Two-electron density-matrix bounds for formyl fluoride (CHOF), (14e, 11o)

The model geometry is planar Cs, with these bond lengths in Å: C–F 1.33; C–O 1.18; C–H 1.11. Angles: O–C–F 123°, H–C–F 110°. H is the Coulomb Hamiltonian of 14 electrons in the 11 natural orbitals of a ¹A′ CASSCF/def2-SVP solution, with 5 inner orbitals (5 a′) kept full. This finite model is defined by its integrals in double precision, and its lower bounds say nothing about the continuum.

Orbitals (Cs labels; main atomic weights; outer means beyond the valence shells):
1 (a′): σ(C–H); H 1s 39%, C 2p 32%
2 (a′): F 2p
3 (a″): F 2pπ
4 (a′): σ(C–F, C–O); O 2p 43%, F 2p 28%
5 (a′): σ(C–O); O 2p 70%, C 2p 22%
6 (a′): mixed; F 2p 46%, O 2p 41%
7 (a″): π(C–O); O 2p 67%, C 2p 29%
8 (a″): π*(C–O); C 2p 60%, O 2p 30%
9 (a′): σ*(C–F); C 2p 42%, C 2s 17%, F 2p 16%, non-valence 10%
10 (a′): σ*(C–O); C 2p 31%, C 2s 20%, O 2p 20%, non-valence 13%
11 (a′): partly outer

The determinant Φ with occupations |22222220000⟩ lies at −212.5748 hartree. E is H's lowest singlet eigenvalue, in millihartree (mEh) from there, and −E will be called the correlation energy. How closely does each positivity condition bound E, and what does it forbid?

Energy bounds are rounded outwards (lower ones down, upper ones up). The gaps and percentages that follow come from the printed numbers, and are rounded down where marked ≥.

⟨H⟩ is linear in the one- and two-electron density matrices (the moments), so its minimum under conditions that every state obeys is a lower bound, here certified in interval arithmetic. The minimizing moments are called the optimum. With annihilators a, occupations n = a†a and their total N, ⟨B†B⟩ ≥ 0 for any linear combination B of monomials aa (D), a†a† (Q) or a†a (G). For aaa (T1) or a†aa (T2), the three-electron terms cancel in ⟨B†B + BB†⟩ ≥ 0. The moments are spin-invariant, and obey the sum rules ⟨X(N − 14)⟩ = ⟨XS_z⟩ = 0 for X = 1 or a†a. So the 14 electrons form 28 singlet and 63 triplet pairs, and the 8 holes 10 and 18. The 2,041 distinct moments fill blocks of these sizes.
operators | A′ | A″
D, Q, spin 0 | 42 | 24
D, Q, spin 1 | 31 | 24
G, spin 0 | 73 | 48
G, spin 1 | 73 | 48
T1, spin 1/2 | 240 | 200
T1, spin 3/2 | 80 | 85
T2, spin 1/2 | 728 | 603
T2, spin 3/2 | 320 | 285

H couples Φ by V = 178 mEh to a function with occupations |22222202000⟩ that lies Δ = 1029 above it, so those two alone reach about Δ/2 − √(V² + Δ²/4) = −30. Full CI (16,542 ¹A′ functions) gives a state Ψ with the leading weights |22222220000⟩ 0.938, |22222202000⟩ 0.016, |22221211010⟩ 0.0073, |22222020200⟩ 0.0039, |22212211100⟩ 0.0033, |22222111100⟩ 0.0032 and occupations 1.998, 1.997, 1.993, 1.982, 1.980, 1.974, 1.949, 0.059, 0.034, 0.022, 0.014. Ψ proves E ≤ −148.681 and is numerically exact, so a lower bound's gap to that is its own slack. Among cheaper upper bounds, CISD (237 functions) gives −138.8, CISDT (1,440 functions) gives −141.9 and CISDTQ (5,042 functions) gives −148.38.

In the ladder, Pauli caps each spin orbital at one electron. An eigenvalue is the least value of a condition's mean square over B with coefficients of norm 1, and the last column has those below −10⁻⁵ of the next two conditions, at each optimum.
conditions | E ≥ | gap | gap over −E | seconds | eigenvalues
D | −25083 | 24934.319 | 16770% | 2.4 | Q −6.0, G −42
D+Pauli | −17958 | 17809.319 | 11978% | 2.4 | Q −1.0, G −11
DQ | −924 | 775.319 | 521% | 2.1 | G −1.3, T1 −0.34
DG | −182.3 | 33.619 | 23% | 3.1 | Q −0.036, T1 −0.030
DQG | −163.33 | 14.649 | 9.9% | 3.2 | T1 −0.0033, T2 −0.0054
DQG+T1 | −158.12 | 9.439 | 6.3% | 7.6 | T2 −0.0035
DQG+T2 | −149.266 | 0.585 | 0.39% | 97 | –
DQG+T1+T2 | −149.266 | 0.585 | 0.39% | 106 | –

D alone lets orbital 5 [σ(C–O)] hold 5.29 electrons, and Pauli closes 29% of the D gap.

The D+Pauli optimum violates Q, for example on orbitals 2 [F 2p] and 3 [F 2pπ]. For B = a†₂↑a†₃↑, B†B = (1−n₂↑)(1−n₃↑) = 1 − n₂↑ − n₃↑ + n₂↑n₃↑ has the rounded mean 0.000 in Ψ, but −0.900 in that optimum. In all, Q closes 96% of the D+Pauli gap. Imposing this inequality alone gives E ≥ −17343, or 3.6% of the gain from Q. All of Q on these 2 orbitals gives E ≥ −16473, or 8.7% of that gain.

The DQ optimum violates G, for example on orbitals 3 [F 2pπ] and 10 [σ*(C–O)]. For B = a†₃↑a₁₀↓, B†B = (1−n₃↑)n₁₀↓ = n₁₀↓ − n₃↑n₁₀↓ has the rounded mean 0.000 in Ψ, but −0.204 in that optimum. In all, G closes 98% of the DQ gap. Imposing this inequality alone gains next to nothing. All of G on these 2 orbitals gains next to nothing.

The DG optimum violates Q, for example on orbital 3 [F 2pπ]. For B = a†₃↑a†₃↓, B†B = (1−n₃↑)(1−n₃↓) = 1 − n₃↑ − n₃↓ + n₃↑n₃↓ has the mean 0.001 in Ψ, but −0.004 in that optimum. In all, Q closes 56% of the DG gap. Imposing this inequality alone gives E ≥ −182.1, or 1.1% of the gain from Q.

The DQG optimum violates T1, for example on orbitals 7 [π(C–O)], 8 [π*(C–O)] and 10 [σ*(C–O)]. For B = a₁₀↑a₈↑a₇↑ (braces are anticommutators), {B†, B} = n₇↑n₈↑n₁₀↑ + (1−n₇↑)(1−n₈↑)(1−n₁₀↑) = 1 − n₇↑ − n₈↑ − n₁₀↑ + n₇↑n₈↑ + n₇↑n₁₀↑ + n₈↑n₁₀↑ has the mean 0.0004 in Ψ, but −0.0009 in that optimum. In all, T1 closes 36% of the DQG gap. Imposing this inequality alone gives E ≥ −163.29, or 0.8% of the gain from T1. All of T1 on these 3 orbitals gives E ≥ −163.29, or 0.8% of that gain.

The DQG optimum violates T2, for example on orbitals 5 [σ(C–O)], 7 [π(C–O)], 8 [π*(C–O)] and 10 [σ*(C–O)]. Take B₁ = a†₅↓a₁₀↑a₇↑ and B₂ = a†₁₀↓a₁₀↑a₈↑.
rounded mean of | Ψ | DQG
{B₁†, B₁} = (1−n₅↓)n₇↑n₁₀↑ + n₅↓(1−n₇↑)(1−n₁₀↑) = n₅↓ − n₅↓n₇↑ − n₅↓n₁₀↑ + n₇↑n₁₀↑ | 0.0239 | 0.0260
{B₂†, B₂} = n₈↑n₁₀↑(1−n₁₀↓) + (1−n₈↑)(1−n₁₀↑)n₁₀↓ | 0.0053 | 0.0022
{B₁†, B₂} = [n₁₀↑ + (1−n₁₀↑)]a†₇↑a†₁₀↓a₈↑a₅↓ = a†₇↑a†₁₀↓a₈↑a₅↓ | 0.0088 | 0.0093
In the last column the cross term's size exceeds the Cauchy–Schwarz limit √(0.0260×0.0022) = 0.0076. For B = B₁ − 3B₂, ⟨B†B + BB†⟩ = 0.0260 + 9×0.0022 − 6×0.0093 = −0.0100, against 0.0188 in Ψ. In all, T2 closes 96% of the DQG gap. Imposing this 2×2 block alone gives E ≥ −163.27, or 0.4% of the gain from T2. All of T2 on these 4 orbitals gives E ≥ −163.24, or 0.6% of that gain.

The DQG+T1 optimum violates T2, for example on orbitals 3 [F 2pπ], 7 [π(C–O)], 8 [π*(C–O)], 9 [σ*(C–F)] and 10 [σ*(C–O)]. Take B₁ = a†₉↓a₉↑a₈↑, B₂ = a†₁₀↓a₁₀↑a₈↑, B₃ = a†₇↓a₈↑a₇↑ and B₄ = a†₃↓a₈↑a₃↑.
rounded mean of | Ψ | DQG+T1
{B₁†, B₁} = n₈↑n₉↑(1−n₉↓) + (1−n₈↑)(1−n₉↑)n₉↓ = n₉↓ + n₈↑n₉↑ − n₈↑n₉↓ − n₉↑n₉↓ | 0.00829 | 0.00619
{B₂†, B₂} = n₈↑n₁₀↑(1−n₁₀↓) + (1−n₈↑)(1−n₁₀↑)n₁₀↓ | 0.00531 | 0.00401
{B₃†, B₃} = n₇↑(1−n₇↓)n₈↑ + (1−n₇↑)n₇↓(1−n₈↑) | 0.00124 | 0.00199
{B₄†, B₄} = n₃↑(1−n₃↓)n₈↑ + (1−n₃↑)n₃↓(1−n₈↑) | 0.00022 | 0.00081
{B₁†, B₂} = [n₈↑ + (1−n₈↑)]a†₉↑a†₁₀↓a₁₀↑a₉↓ = a†₉↑a†₁₀↓a₁₀↑a₉↓ | −0.00059 | −0.00084
{B₁†, B₃} = −[n₈↑ + (1−n₈↑)]a†₇↓a†₉↑a₉↓a₇↑ = −a†₇↓a†₉↑a₉↓a₇↑ | −0.00074 | −0.00143
{B₁†, B₄} = −[n₈↑ + (1−n₈↑)]a†₃↓a†₉↑a₉↓a₃↑ = −a†₃↓a†₉↑a₉↓a₃↑ | −0.00027 | −0.00082
{B₂†, B₃} = −[n₈↑ + (1−n₈↑)]a†₇↓a†₁₀↑a₁₀↓a₇↑ = −a†₇↓a†₁₀↑a₁₀↓a₇↑ | −0.00103 | −0.00137
{B₂†, B₄} = −[n₈↑ + (1−n₈↑)]a†₃↓a†₁₀↑a₁₀↓a₃↑ = −a†₃↓a†₁₀↑a₁₀↓a₃↑ | −0.00001 | −0.00043
{B₃†, B₄} = [n₈↑ + (1−n₈↑)]a†₃↓a†₇↑a₇↓a₃↑ = a†₃↓a†₇↑a₇↓a₃↑ | −0.00007 | −0.00058
For B = B₁ + B₂ + 2B₃ + 2B₄, the last column gives ⟨B†B + BB†⟩ = 0.00619 + 0.00401 + 4×0.00199 + 4×0.00081 − 2×0.00084 − 4×0.00143 − 4×0.00082 − 4×0.00137 − 4×0.00043 − 8×0.00058 = −0.00112, against 0.00950 in Ψ. In all, T2 closes 94% of the DQG+T1 gap. Imposing this 4×4 block alone gains next to nothing. All of T2 on these 5 orbitals gains next to nothing.

The optima's moments, here and above, are uncertified. In this selection, n with no arrow counts both spins, and S is an orbital's spin.
rounded mean of | Ψ | DQG+T1+T2 | DQG+T1 | DQG | DQ
n₁ | 1.998 | 1.998 | 1.996 | 1.995 | 1.935
n₂ | 1.997 | 1.997 | 1.994 | 1.994 | 1.700
n₃ | 1.993 | 1.993 | 1.991 | 1.991 | 1.692
n₄ | 1.982 | 1.982 | 1.980 | 1.979 | 1.739
n₅ | 1.980 | 1.979 | 1.978 | 1.977 | 1.613
n₆ | 1.974 | 1.974 | 1.972 | 1.971 | 1.680
n₇ | 1.949 | 1.948 | 1.944 | 1.942 | 1.733
n₈ | 0.059 | 0.059 | 0.068 | 0.074 | 0.725
n₉ | 0.034 | 0.034 | 0.036 | 0.036 | 0.476
n₁₀ | 0.022 | 0.022 | 0.024 | 0.024 | 0.372
n₁₁ | 0.014 | 0.014 | 0.016 | 0.017 | 0.334
a†₈↑a†₈↓a₇↓a₇↑ | −0.125 | −0.125 | −0.131 | −0.134 | −0.240
a†₉↑a†₉↓a₆↓a₆↑ | −0.063 | −0.063 | −0.068 | −0.070 | −0.150
a†₁₀↑a†₁₀↓a₅↓a₅↑ | −0.054 | −0.054 | −0.058 | −0.062 | −0.151
S₇·S₈ | −0.011 | −0.011 | −0.011 | −0.011 | −0.002
S₅·S₁₀ | −0.008 | −0.008 | −0.008 | −0.008 | −0.008

So −149.266 ≤ E ≤ −148.681. CISD provably holds at least 138.8/163.33 ≥ 84.9% of the correlation energy by DQG, and 138.8/149.266 ≥ 92.9% by DQG+T1+T2.